Three protons and five neutrons in the 0f7/2 shell with pairing and a quadrupole force: bounds on the lowest I = 13, T = 1 level

Three protons and five neutrons occupy one j = 7/2 orbit, a finite basis of 16 states, as in the simplest model of ⁴⁸V on a ⁴⁰Ca core. In MeV,
H = −1.5 n₀ − 0.81 n₁ − 0.47 n₂ − 0.05 n₃ + 0.33 n₄ + 0.52 n₅ + 0.33 n₆ − 0.47 n₇,
where n_J counts the pairs of angular momentum J = 0, …, 7 (isospin 1 for even J, 0 for odd). The pair energies are those of a quadrupole–quadrupole attraction, rounded, with a further 0.5 MeV of attraction for J = 0. Bound E, the lowest of the three levels with total spin I = 13 and isospin T = 1.

Bounds are rounded outwards (lower ones down, upper ones up), and the certificate's collected terms down. Gaps and percentages come from the printed numbers.

⟨H⟩ depends only on the mean n_J ≥ 0, so minimizing it under any conditions that every state obeys bounds E from below. There are 8·7/2 = 28 pairs, so E ≥ 28·(−1.5) = −42. Written as a sum over pairs, T² fixes Y = n₀ + n₂ + n₄ + n₆ at T(T + 1)/2 + 3·8·6/8 = 19. Likewise I² fixes X = 2 n₁ + 6 n₂ + 12 n₃ + 20 n₄ + 30 n₅ + 42 n₆ + 56 n₇ at I(I + 1) + 8·6·j(j + 1) = 182 + 756 = 938. These sum rules give −13.82, at n₀ = 26/3, n₆ = 31/3 and n₇ = 9.

The square of the rank-k multipole operator (k = 2, …, 7) can't be negative. Recoupled into pairs, it is G_k = 8 + 2 Σ R_k(J) n_J ≥ 0, with R_k(J) = −8(−1)^J{7/2 7/2 J; 7/2 7/2 k} (a 6j symbol). The isovector one (k ≥ 1) is G′_k = 24 + 2 (Σ_(J even) − 3 Σ_(J odd)) R_k(J) n_J ≥ 0. The SO(5) quasi-spin Casimir gives n₀ = [(8 − v)(14 − v)/4 + t(t + 1) − 2]/8 at seniority v and reduced isospin t. State counting allows (v, t) = (6, 1) and (6, 0), with n₀ = 1/2 and 1/4, so 1/4 ≤ n₀ ≤ 1/2.

Of these 15 inequalities the minimum violates six. Each step imposes the violated one that raises the bound most. Only the closest runners-up are named, and bounds come from the unrounded minima.
1. Imposing n₀ ≤ 1/2 gives E ≥ −6.50, at n₀ = 1/2, n₂ = 343/36, n₆ = 323/36 and n₇ = 9. In its place, G₃ (which was −16) would give −7.40, G′₃ (which was −15) would give −8.84 and G₇ (which was −9.4) would give −9.24.
2. G′₁ = 24 − (126 n₀ − 354 n₁ + 102 n₂ − 234 n₃ + 46 n₄ − 18 n₅ − 42 n₆ + 294 n₇)/63 is −256/9 there. Imposing G′₁ ≥ 0 gives E ≥ −4.72, at n₀ = 1/2, n₁ = 56/27, n₂ = 77/12, n₆ = 145/12 and n₇ = 187/27. In its place, G₄ (which was −2.1) would give −5.37 and G₇ (which was −1.9) would give −5.94.
3. G₃ = 8 − (462 n₀ + 286 n₁ + 22 n₂ − 186 n₃ − 202 n₄ + 6 n₅ + 238 n₆ − 98 n₇)/231 is −5.69 there. Imposing G₃ ≥ 0 gives E ≥ −2.63, at n₀ = 1/2, n₁ = 56/27, n₂ ≈ 3.81, n₄ ≈ 4.27, n₆ ≈ 10.42 and n₇ = 187/27. In its place, G′₂ (which was −6.5) would give −3.63.
4. G′₂ = 24 + (210 n₀ − 510 n₁ + 98 n₂ − 30 n₃ − 70 n₄ + 330 n₅ − 70 n₆ − 294 n₇)/105 is −10.7 there. Imposing G′₂ ≥ 0 gives E ≥ −2.51, at n₀ = 1/2, n₁ = 21/44, n₂ ≈ 5.37, n₃ ≈ 1.96, n₄ ≈ 1.72, n₆ ≈ 11.42 and n₇ ≈ 6.56.
5. G₄ = 8 + (1386 n₀ + 506 n₁ − 462 n₂ − 606 n₃ + 154 n₄ + 618 n₅ − 462 n₆ + 98 n₇)/693 is −2.2 there. Imposing G₄ ≥ 0 gives E ≥ −1.94, at n₀ = 1/2, n₁ = 5/6, n₂ = 29/6, n₃ = 7/6, n₄ = 57/22, n₅ = 47/78, n₆ = 731/66 and n₇ = 499/78.
Now all 15 hold. For a certificate, subtract the conditions with rounded multipliers, collect terms, and give all 28 pairs the lowest coefficient:
H ≥ H − 1.071 (1/2 − n₀) − 0.1616 G′₁ − 0.296 G₃ − 0.1344 G′₂ − 0.2538 G₄ − 0.6457 (Y − 19) − 0.02562 (X − 938)
≥ 24.2619 − 0.9359 n₀ − 0.9354 n₁ − 0.9359 n₂ − 0.9357 n₃ − 0.9358 n₄ − 0.9359 n₅ − 0.9358 n₆ − 0.9358 n₇
≥ 24.2619 − 28·0.9359 ≥ −1.95. The unrounded certificate, which isn't printed, proves the stronger −1.94.
Leaving out one group at a time, the linear program falls to −5.18 without the G′_k, to −3.36 without the odd-rank G_k, to −2.66 without seniority and to −2.51 without the even-rank G_k.

Trial states in this sector bound E from above. The best I = 13, T = 1 vector in 5 determinants (10 ms), with n_J ≈ 0.50, 0.55, 2.74, 1.02, 5.11, 2.22, 10.65, 5.22, gives E ≤ 1.38. (A state of greatest G₂ does as well, to two decimals.) The best vector's excess of 3.33 MeV over −1.95 comes from the certificate's terms (multiplier times value in the unrounded state), led by 0.2538·3.44 for G₄ (26%), 0.1344·6.48 for G′₂ (26%), 0.1616·5.08 for G′₁ (25%) and 0.296·2.53 for G₃ (22%). The other 1% is rounding and smaller terms.

For O of the form a†a†a† (T1) or a†a†a (T2), the three-body terms of O†O + OO† ≥ 0 cancel, which leaves 37 matrix conditions on the n_J, of size ≤ 8. Step 5 violates 20, above all T2 at rank 3/2 and isospin 1/2. That one implies 87 n₀ − 17 n₁ + 9 n₂ − 30 n₃ + 44 n₄ + 165 n₅ − 39 n₆ − 26 n₇ ≥ 0, where step 5 has −347, and this cut alone gives −0.52. With all 37, a minimum (uncertified) has n_J ≈ 0.50, 0.45, 3.13, 1.08, 4.84, 2.00, 10.53, 5.47.
conditions | E ≥ | gap | time
sum rules | −13.82 | 752% | <1 ms
linear program | −1.94 | 164% | 2 ms
+ T1 | 0.24 | 56% | 30 ms
+ T2 | 0.90 | 24% | 60 ms
Gaps to the upper bound are shares of the 2.02 MeV spread of the pair energies. So 0.90 ≤ E ≤ 1.38 MeV, with the lower bound from the T2 row, whose own certificate isn't printed.

Nearby spins have these numbers of levels, two lower bounds and upper bound.
I | levels | linear program | + T1, T2 | E ≤
8 | 15 | −5.20 | −2.71 | −1.24
9 | 14 | −4.72 | −2.08 | −1.12
10 | 9 | −4.26 | −1.54 | 0.00
11 | 7 | −3.76 | −0.91 | −0.06
12 | 4 | −2.61 | 0.26 | 1.54
13 | 3 | −1.94 | 0.90 | 1.38
14 | 1 | −1.23 | 1.61 | 2.71
15 | 1 | −0.19 | 2.80 | 3.03
A further trial vector, of unrestricted spin, puts the lowest T = 1 level at or below −2.73. Run on all 16 possible spins, listed or not, the linear program leaves I ≤ 11 for it, the least bound among the rest being −2.61 at I = 12. Adding T1 and T2 leaves I ≤ 7, the least bound among the rest being −2.71 at I = 8.